Stretching zero-point energy of (E)-1-fluoropropene

Consider the 8 bonds of (E)-1-fluoropropene (SMILES C/C=C/F), leaving out all other motion: 1 is C–F (1.341 Å, a = 2.08 Å⁻¹); 2 is C–C (1.331 Å, a = 1.86 Å⁻¹); 3 is C–C (1.499 Å, a = 1.74 Å⁻¹); 4 is C–H (1.096 Å, a = 1.92 Å⁻¹); 5 is C–H (1.096 Å, a = 1.92 Å⁻¹); 6 and 7 are C–H (1.104 Å, a = 1.95 Å⁻¹); 8 is C–H (1.101 Å, a = 1.93 Å⁻¹). With Δrᵢ a bond's extension and aᵢ its Morse parameter, let xᵢ = aᵢΔrᵢ ∈ ℝ, pᵢ = −i∂/∂xᵢ and yᵢ = 1 − exp(−xᵢ). Wilson's kinetic matrix and B3LYP/def2-SVP force constants, rounded and without couplings under 0.4%, give symmetric matrices g and f. In cm⁻¹, H = p·gp + y·fy, with

p·gp = 9.92p₁² + 9.72p₂² + 8.51p₃² + 66.8(p₄² + p₅²) + 68.9(p₆² + p₇²) + 67.5p₈² − 5.8(p₁p₂ + p₂p₄) − 4.3p₁p₄ − 5.1p₂p₃ − 4.6p₂p₅ − 4.5p₃p₅ − 3.5(p₃p₆ + p₃p₇ + p₃p₈) − 3.1p₆p₇ − 3.2(p₆p₈ + p₇p₈),
y·fy = 38800y₁² + 72700y₂² + 41200y₃² + 38000y₄² + 37700y₅² + 34300(y₆² + y₇²) + 35800y₈² + 7100y₁y₂ + 610y₁y₃ + 2700y₁y₄ + 3400y₂y₃ + 760y₂y₄ + 660y₂y₅ + 1000y₃y₅ + 1700(y₃y₆ + y₃y₇) + 990y₃y₈ + 570y₆y₇ + 320(y₆y₈ + y₇y₈).

Bound its lowest eigenvalue E. All claims are about this model, not about experiment.

Bounds, including any figure marked "at least", are rounded outwards (lower ones down, upper ones up); within lower bounds, ε and d·η/2 are rounded up, and the bonds' energies down. The percentages below come from the printed numbers.

Uncoupled, each bond would be a Morse oscillator with energy √(gᵢᵢfᵢᵢ) − gᵢᵢ/4, in all 617.920 + 838.191 + 589.997 + 1576.536 + 1570.234 + 2·1520.068 + 1537.635 = 9770.649. Since |2gᵢⱼpᵢpⱼ| ≤ ε(gᵢᵢpᵢ² + gⱼⱼpⱼ²) for ε = |gᵢⱼ|/√(gᵢᵢgⱼⱼ), and likewise for f, paying for the cross terms leaves the shares (0.62, 0.218, 0.404, 0.802, 0.814, 0.88, 0.88, 0.878) of the gᵢᵢ and (0.889, 0.886, 0.888, 0.956, 0.98, 0.963, 0.963, 0.977) of the fᵢᵢ. So E ≥ 459.05 + 368.91 + 353.79 + 1381.67 + 1403.77 + 2·1400.02 + 1424.93 = 8192.16, and with one quantum in bond 3 the next level is at least 8894.61.

Completing a square with any vector field F(x) gives p·gp ≥ div F − F·g⁻¹F. Take F = N(y − η) for a matrix N with diagonal d, so that div F = Σdᵢ(1 − yᵢ), and put η = f⁻¹d/2. What remains is a quadratic form, and

E ≥ tr N − d·η/2 whenever f − Nᵀg⁻¹N ⪰ 0.

For N = diag(469.5, 498.1, 357.7, 1469.4, 1458.1, 1469.3, 1469.3, 1478.8) that matrix has the pivots 13800, 38500, 22900, 3220, 2840, 2320, 1840, 0.218, and E ≥ 8670.2 − 76.61. The choice N = √(gf) makes the matrix vanish. Its trace is half the sum of the harmonic frequencies 1035.2, 1203.5, 1733.2, 3028.3, 3096.0, 3130.7, 3176.5, 3192.7, which before their rounding is at least 9798.09. It has d = (603.27, 817.38, 574.96, 1590.74, 1585.20, 1536.40, 1536.40, 1553.74) and η = (0.00656, 0.00497, 0.00531, 0.0206, 0.0209, 0.0220, 0.0220, 0.0214), whose unrounded values give d·η/2 ≤ 88.96.

From above, take the product of exp(−bᵢ(1 − mᵢ)xᵢ + bᵢyᵢ), with b = (62.54, 86.48, 69.58, 23.85, 23.76, 22.31, 22.31, 23.03) and means ⟨y⟩ = m = (0.00676, 0.00512, 0.00551, 0.0207, 0.0209, 0.022, 0.022, 0.0214). Its energy is 4841.74 (kinetic) + 4841.85 (variances) + 89.39 (m·fm). Ritz's method multiplies it by polynomials in y. Each distance below is to the best opposite bound, 9709.13 or 9709.35, relative to the anharmonic correction 88.96.

method | bound | distance | time
N diagonal | ≥ 8593.59 | 1250% | 40 ms
N on bonds that meet (32 entries) | ≥ 9691.0 | 21% | 70 ms
N full (64 entries) | ≥ 9709.13 | 0.25% | 40 ms
degree 0 (1 function) | ≤ 9773.0 | 72% | 50 ms
degree 2 (45 functions) | ≤ 9712.4 | 3.7% | 70 ms
degree 4 (495 functions) | ≤ 9709.50 | 0.42% | 100 ms
degree 6 (3003 functions) | ≤ 9709.35 | 0.25% | 300 ms

Temple's inequality cannot start, since 8894.61 is 815 below the trial energy. So 9709.13 ≤ E ≤ 9709.35 for (E)-1-fluoropropene, and the uncoupled value is too high by at least 61.

Forcing some entries of N to zero, and maximizing its trace again, shows what the 5 kinds of pair with the largest |NᵢⱼNⱼᵢ| are worth; the loss is the fall in the lower bound. Couplings are relative to the geometric mean of the diagonal, and the correlation of the y's is the Ritz state's.

pairs | bonds | in g | in f | correlation | loss
(2,3) | C–C, C–C | −0.280 | 0.031 | −0.161 | 180
(1,2) | C–F, C–C | −0.295 | 0.067 | −0.186 | 170
(2,4) | C–C, C–H | −0.114 | 0.007 | −0.057 | 110
(2,5) | C–C, C–H | −0.090 | 0.006 | −0.047 | 80
(3,5) | C–C, C–H | −0.094 | 0.013 | −0.050 | 76

For other masses, recalculate the full N, and the Ritz value at degree 6 with b and m adapted to the new g. A deuteron on bond 4 makes g₄₄ = 35.99 and 9287.77 ≤ E ≤ 9288.01. A deuteron on bond 5 makes g₅₅ = 35.99 and 9290.63 ≤ E ≤ 9290.86. A deuteron on bond 6 makes g₆₆ = 37.12 and 9306.65 ≤ E ≤ 9306.87. A deuteron on bond 8 makes g₈₈ = 36.37 and 9302.07 ≤ E ≤ 9302.29. In this model deuterium therefore prefers bond 4 (C–H), by at least 2.6 cm⁻¹.

Gaps and ratios use the printed bounds unless stated. Intermediate decimals and uncertified values are each rounded from full precision. The final lower bound is that of the full N, kept to eight decimals.